Exactly solvable pieces for the SU(3) Heisenberg model on an eight-coordinated cubic net, J = (1, 1)

SU(3) spins, each with three colours, sit on an infinite eight-coordinated cubic net. Its 3D cell has six sites (A1 to A6), and A2(−1,0,0) is A2 shifted by (−1,0,0) cells. Each cell's 24 bonds form two symmetry classes:
class 1, J₁ = 1: A1–A2(−1,0,0), A1–A3(−1,−1,−1), A1–A4(0,0,−1), A1–A5(0,1,0), A2–A3(0,0,−1), A2–A5(1,1,1), A2–A6(0,1,0), A3–A4(0,1,0), A3–A6(−1,0,0), A4–A5(−1,0,0), A4–A6(−1,−1,−1), A5–A6(0,0,−1) (making a connected net)
class 2, J₂ = 1: A1–A2, A1–A3, A1–A4, A1–A5, A2–A3, A2–A5, A2–A6, A3–A4, A3–A6, A4–A5, A4–A6, A5–A6 (making octahedra)
H = Σ J Pᵢⱼ counts each bond once, and Pᵢⱼ swaps two sites' colours. Bound the ground-state energy per site, e.

Decimal bounds are rounded outwards (lower ones down, upper ones up). Gaps and percentages come from the printed numbers.

Let pₖ be the mean of ⟨P⟩ over class k. The classes have 2 and 2 bonds per site, so e = 2p₁ + 2p₂. An operator inequality on a small piece, averaged over its symmetry copies, constrains p₁ and p₂ in any state. Minimizing e under such constraints gives a lower bound. A piece's sites are numbered as listed. The sum C of all swaps within a set equals Σ (column − row) over the boxes of its Young diagram, which has at most three rows, and subsets' diagrams combine by the Littlewood–Richardson rule. Diagrams are given by row lengths, in the order of the C terms.

Single bonds allow −1 ≤ p₁, p₂ ≤ 1, so e ≥ −4, with the optimum p = (−1, −1).

Stars.
(a) On the eight-arm star {A1, A2, A3, A4, A5, A2(−1,0,0), A4(0,0,−1), A5(0,1,0), A3(−1,−1,−1)}, P₁₂+P₁₃+P₁₄+P₁₅+P₁₆+P₁₇+P₁₈+P₁₉ = C(1…9) − C(2…9) has minimum −2, at [4,4,1] [4,4] (C = 6, 8), [5,3,1] [5,3] (C = 8, 10), [6,2,1] [6,2] (C = 12, 14) and others, and next −1. Its bonds 1–6, 1–7, 1–8, 1–9 (class 1) and 1–2, 1–3, 1–4, 1–5 (class 2) give 4p₁ + 4p₂ ≥ −2, which the last optimum's −8 violates.
By (a), e = (1/2)(4p₁ + 4p₂) ≥ −1, now at p = (−1/2, 0).

Simplices gain nothing, as p = (−1/2, 0) still satisfies the one inequality kept for these pieces: 3p₂ ≥ −3, from equal weights on the triangle {A1, A2, A5}.

Complete multipartite pieces.
(b) On the square {A1, A3(0,0,−1), A2, A4(0,0,−1)} (opposite corners first), P₁₃+P₁₄+P₂₃+P₂₄ = C(1…4) − C(3,4) − C(1,2) has minimum −2, at [2,1,1] [2] [1,1] (C = −2, 1, −1) and [2,2] [2] [2] (C = 0, 1, 1), up to swapping like groups of sites, and next 0, for example at [2,1,1] [1,1] [1,1] (C = −2, −1, −1). Its bonds 1–4, 2–3 (class 1) and 1–3, 2–4 (class 2) give 2p₁ + 2p₂ ≥ −2, which the last optimum's −1 satisfies.
They gain nothing, as p = (−1/2, 0) still satisfies both inequalities kept for these pieces. The other is 4p₂ ≥ −2, from equal weights on the square {A1, A2, A3, A5} (opposite corners first).

Pieces with weighted inner bonds.
(c) On the 5-site piece {A1, A2(−1,0,0), A3, A2, A4}, 2(P₃₄+P₃₅) + P₁₂+P₁₃+P₁₄+P₁₅ = C(1…5) − C(2…5) + 2C(3…5) − 2C(4,5) has minimum −4, at [2,2,1] [2,1,1] [1³] [1,1] (C = −2, −2, −3, −1), [2,2,1] [2,2] [2,1] [2] (C = −2, 0, 0, 1) and [3,1,1] [3,1] [2,1] [2] (C = 0, 2, 0, 1), and next −2. Its bonds 1–2 (class 1) and 1–3, 1–4, 1–5, 3–4, 3–5 (class 2), counted with their weights, give p₁ + 7p₂ ≥ −4, which the last optimum's −1/2 satisfies.
They gain nothing, as p = (−1/2, 0) still satisfies all 9 inequalities kept for these pieces. The others aren't listed here.

Trial states give upper bounds.
A group of n sites, antisymmetrized in n colours, has P = −1 inside. Between groups of n and m sites with s colours in common, ⟨P⟩ = s/(nm).
Colour {A1, A4, A5} with 1,2,3, {A2, A3, A6} with 1,2,3, {A1(0,0,1), A3(0,0,1)} with 2,3, {A2(0,0,1), A5(0,0,1), A6(0,0,1)} with 1,2,3, {A4(0,0,1), A6(−1,−1,0)} with 1,2, {A1(0,0,2), A4(0,0,2), A5(0,0,2)} with 1,2,3 and {A2(0,0,2), A3(0,0,2)} with 1,3, and repeat by (1,1,−1), (1,0,1) and (0,1,1). Then p₁ = (−1 + 5 × 1/4 + 30 × 1/3)/36 = 41/144 and p₂ = (14 × (−1) + 4 × 1/4 + 18 × 1/3)/36 = −7/36, so e ≤ 13/72 < 0.1806.
Random colours have e = 4/3, and the trial state gains 83/72 on that.

Each row keeps the pieces above it, except in the last column. Gaps run from the exact fractions above to the 13/72 of the trial state, relative to that gain.
pieces added | inequalities kept for these pieces (the strongest for each left side) | e ≥ | gap | e ≥ from these and single bonds
single bonds | 4 | −4.0000 | 363% | −4.0000
stars | 7 | −1.0000 | 102% | −1.0000
simplices | 1 | −1.0000 | 102% | −4.0000
complete multipartite pieces | 2 | −1.0000 | 102% | −2.0000
pieces with weighted inner bonds | 9 | −1.0000 | 102% | −2.8572
The last column also rests on:
  for complete multipartite pieces, e = (2p₁ + 2p₂) ≥ −2
  for pieces with weighted inner bonds, e = (12/7)p₁ + (2/7)(p₁ + 7p₂) ≥ −12/7 − 8/7 = −20/7
Of the inequalities kept in all rows together, 14 aren't printed above, as no bound in the table needs them.

So −1.0000 ≤ e ≤ 0.1806. With e ≤ 13/72, single bonds and the lettered inequalities force p₁ ≤ 0.772; p₂ ≥ −0.682.

With unweighted pieces alone, the bound depends on the number of colours as follows:
colours | inequalities that decide | e ≥
2 | 4p₁ + 4p₂ ≥ −1 (eight-arm star) | −1/2
3 | 4p₁ + 4p₂ ≥ −2 (eight-arm star) | −1
4 | 4p₁ + 4p₂ ≥ −3 (eight-arm star) | −3/2
5 | 4p₁ + 4p₂ ≥ −4 (eight-arm star) | −2
6 | 4p₁ + 4p₂ ≥ −5 (eight-arm star) | −5/2
8 | 4p₁ + 4p₂ ≥ −7 (eight-arm star) | −7/2